Ground-state bootstrap of a chain of double wells

On the whole of ℝ⁴, with ħ = 1, H = 0.25p_x² + 0.5p_y² + 0.5p_z² + 0.5p_w² + V and
  V = −0.5(x² + y² + z² + w²) + (x⁴ + y⁴ + z⁴ + w⁴) − (xy + yz + zw).
Bound the ground energy E₀ on both sides.

Bounds, including derived ones, are rounded outwards (lower ones down, upper ones up). Widths and growth factors come from the printed numbers.

Expanded, V = x⁴ + y⁴ + z⁴ + w⁴ − 0.5x² − xy − 0.5y² − yz − 0.5z² − zw − 0.5w². The ground state is invariant under (x, y, z, w) → (−x, −y, −z, −w). The partial derivatives of V are
  V_x = 4x³ − x − y
  V_y = 4y³ − x − y − z
  V_z = 4z³ − y − z − w
  V_w = 4w³ − z − w
Stationarity, ⟨[H, O]⟩ = 0, gives
  O = xp_x: ⟨p_x²⟩ = 8⟨x⁴⟩ − 2⟨x²⟩ − 2⟨xy⟩
  O = yp_y: ⟨p_y²⟩ = 4⟨y⁴⟩ − ⟨xy⟩ − ⟨y²⟩ − ⟨yz⟩
  O = zp_z: ⟨p_z²⟩ = 4⟨z⁴⟩ − ⟨yz⟩ − ⟨z²⟩ − ⟨zw⟩
  O = wp_w: ⟨p_w²⟩ = 4⟨w⁴⟩ − ⟨zw⟩ − ⟨w²⟩
  O = 2xp_y − yp_x: −4⟨x³y⟩ + 8⟨xy³⟩ − 2⟨x²⟩ − ⟨xy⟩ − 2⟨xz⟩ + ⟨y²⟩ = 0
  O = 2xp_z − zp_x: −4⟨x³z⟩ + 8⟨xz³⟩ − 2⟨xy⟩ − ⟨xz⟩ − 2⟨xw⟩ + ⟨yz⟩ = 0
So E₀ = ⟨ε⟩, with ε = 3x⁴ + 3y⁴ + 3z⁴ + 3w⁴ − x² − 2xy − y² − 2yz − z² − 2zw − w².

Every state has ⟨O†O⟩ ≥ 0, and the ground state also has ⟨O†[H, O]⟩ ≥ 0, as O cannot lower its energy. For O = ∂_x + W, with a polynomial W, these are ⟨P⟩ ≥ 0 and ⟨N⟩ ≥ 0, where
  P = 2xV_x + W² − W_x, N = ½V_xx − 2WV_x + 0.25W_x² + 0.5W_y² + 0.5W_z² + 0.5W_w², and likewise in the other variables, with their own ⟨p²⟩ from above as the first term of P.

From below:
  O = ∂_x + 1.3x − 0.6y − 0.1z − 0.1w: P₁ = 8x⁴ − 0.31x² − 3.56xy − 0.26xz − 0.26xw + 0.36y² + 0.12yz + 0.12yw + 0.01z² + 0.02zw + 0.01w² − 1.3
  O = ∂_y − 0.6x + 1.2y − 0.4z − 0.1w: P₂ = 4y⁴ + 0.36x² − 2.44xy + 0.48xz + 0.12xw + 0.44y² − 1.96yz − 0.24yw + 0.16z² + 0.08zw + 0.01w² − 1.2
  O = ∂_z − 0.1x − 0.4y + 1.2z − 0.4w: P₃ = 4z⁴ + 0.01x² + 0.08xy − 0.24xz + 0.08xw + 0.16y² − 1.96yz + 0.32yw + 0.44z² − 1.96zw + 0.16w² − 1.2
  O = ∂_w − 0.1x − 0.1y − 0.4z + 1.1w: P₄ = 4w⁴ + 0.01x² + 0.02xy + 0.08xz − 0.22xw + 0.01y² + 0.08yz − 0.22yw + 0.16z² − 1.88zw + 0.21w² − 1.1
  ε − 0.25P₁ − 0.5P₂ − 0.5P₃ − 0.5P₄ = x⁴ + y⁴ + z⁴ + w⁴ − 1.1125x² + 0.06xy − 0.095xz + 0.075xw − 1.395y² − 0.11yz + 0.04yw − 1.3825z² − 0.125zw − 1.1925w² + 2.075
This is 0.25 plus a sum of squares, whose exact Gram matrix has size 11.
Hence E₀ ≥ 0.25.

From above:
  O = ∂_x + 3.4x − 0.2y − 0.1z: N₅ = −27.2x⁴ + 1.6x³y + 0.8x³z + 12.8x² + 6.4xy − 0.2xz − 0.4y² − 0.2yz + 2.415
  O = ∂_y − 0.2x + 2.7y − 0.2z − 0.1w: N₆ = 1.6xy³ − 21.6y⁴ + 1.6y³z + 0.8y³w − 0.4x² + 5xy − 0.8xz − 0.2xw + 11.4y² + 5yz − 0.2yw − 0.4z² − 0.2zw + 3.18
  O = ∂_z − 0.1x − 0.2y + 2.7z − 0.2w: N₇ = 0.8xz³ + 1.6yz³ − 21.6z⁴ + 1.6z³w − 0.2xy − 0.2xz − 0.2xw − 0.4y² + 5yz − 0.8yw + 11.4z² + 5zw − 0.4w² + 3.1875
  O = ∂_w − 0.1y − 0.2z + 2.7w: N₈ = 0.8yw³ + 1.6zw³ − 21.6w⁴ − 0.2yz − 0.2yw − 0.4z² + 5zw + 11.4w² + 3.17
  −ε − 0.13N₅ − 0.18N₆ − 0.18N₇ − 0.18N₈ = 0.536x⁴ − 0.208x³y − 0.104x³z − 0.288xy³ − 0.144xz³ + 0.888y⁴ − 0.288y³z − 0.144y³w − 0.288yz³ − 0.144yw³ + 0.888z⁴ − 0.288z³w − 0.288zw³ + 0.888w⁴ − 0.592x² + 0.304xy + 0.206xz + 0.072xw − 0.928y² + 0.262yz + 0.216yw − 0.908z² + 0.236zw − 0.98w² − 2.0307
This is −3.2 plus a sum of squares, whose exact Gram matrix has size 11.
Hence E₀ ≤ 3.2.

Give weight 1 to x, y, z and w and weight 2 to each momentum. Both conditions, for all O up to a total weight, and stationarity, for products of two such O, form a semidefinite program in the moments. Its least and greatest ⟨H⟩ bound E₀, and its duals are checked exactly. The width between the bounds is relative to the zero-point energy, E₀ − min V ≈ 3.33.

constraints | free moments | lower | upper | width | seconds
⟨V⟩ with position moments only | 45 | −1.6072 | none | — | 0.03
weight 2, without ⟨O†[H, O]⟩ ≥ 0 | 39 | 0.38 | none | — | 0.05
weight 2 (19 operators) | 39 | 0.38 | 2.96 | 0.77 | 0.1
weight 3 (55 operators) | 143 | 1.700 | 1.97 | 0.081 | 2

Trial states give E₀ ≤ 1.85 (Hartree product) and E₀ ≤ 1.723 (20 oscillator states a variable).

With constraints left out at weight 3, each bound's distance from the opposite end of the best interval, [1.700, 1.723], grows by the factor in brackets:

restriction | lower | upper
⟨O†[H, O]⟩ ≥ 0 only to weight 2, stationarity kept | 0.38 (×58) | 2.96 (×4.7)
no O of weight 3 acts on x | 1.48 (×11) | 2.12 (×1.6)
no O of weight 3 acts on y | 1.35 (×16) | 2.17 (×1.7)
no O of weight 3 acts on z | 1.36 (×16) | 2.20 (×1.9)
no O of weight 3 acts on w | 1.40 (×14) | 2.24 (×2.0)

The same constraints bound other means. The further columns are uncertified.

mean of | certified at weight 3 | a loose optimum at weight 2, without ⟨O†[H, O]⟩ ≥ 0 | Hartree product state
x² | [0.262, 0.348] | 0.56 | 0.27
y² | [0.32, 0.44] | 0.73 | 0.33
z² | [0.32, 0.43] | 0.72 | 0.33
w² | [0.315, 0.381] | 0.61 | 0.33
xy | [0.05, 0.17] | 0.36 | 0 within 10⁻⁴
zw | [0.048, 0.144] | 0.34 | 0 within 10⁻⁴
yw | [−0.02, 0.10] | 0.24 | 0 within 10⁻⁴
x⁴ | [0.205, 0.277] | 0.31 | 0.19
p_x² | [0.97, 1.20] | 0.67 | 0.97

O = x + 0.33y + 0.23z + 0.13w − 0.18x³ has zero mean, ⟨O[H, O]⟩ ≤ 0.2837 and ⟨O²⟩ ≥ 0.304, so E₁ − E₀ ≤ 0.934 (diagonalization gives 0.723). The variance of w is at least 0.315, so the dipole sum rule makes its polarizability at least 4 × 0.315² ≥ 0.396. The harmonic approximation min V + ½Σω, with min V ≈ −1.607 and ω ≈ 1.62, 2.24, 2.64, 2.97, gives 3.128, which is provably too high.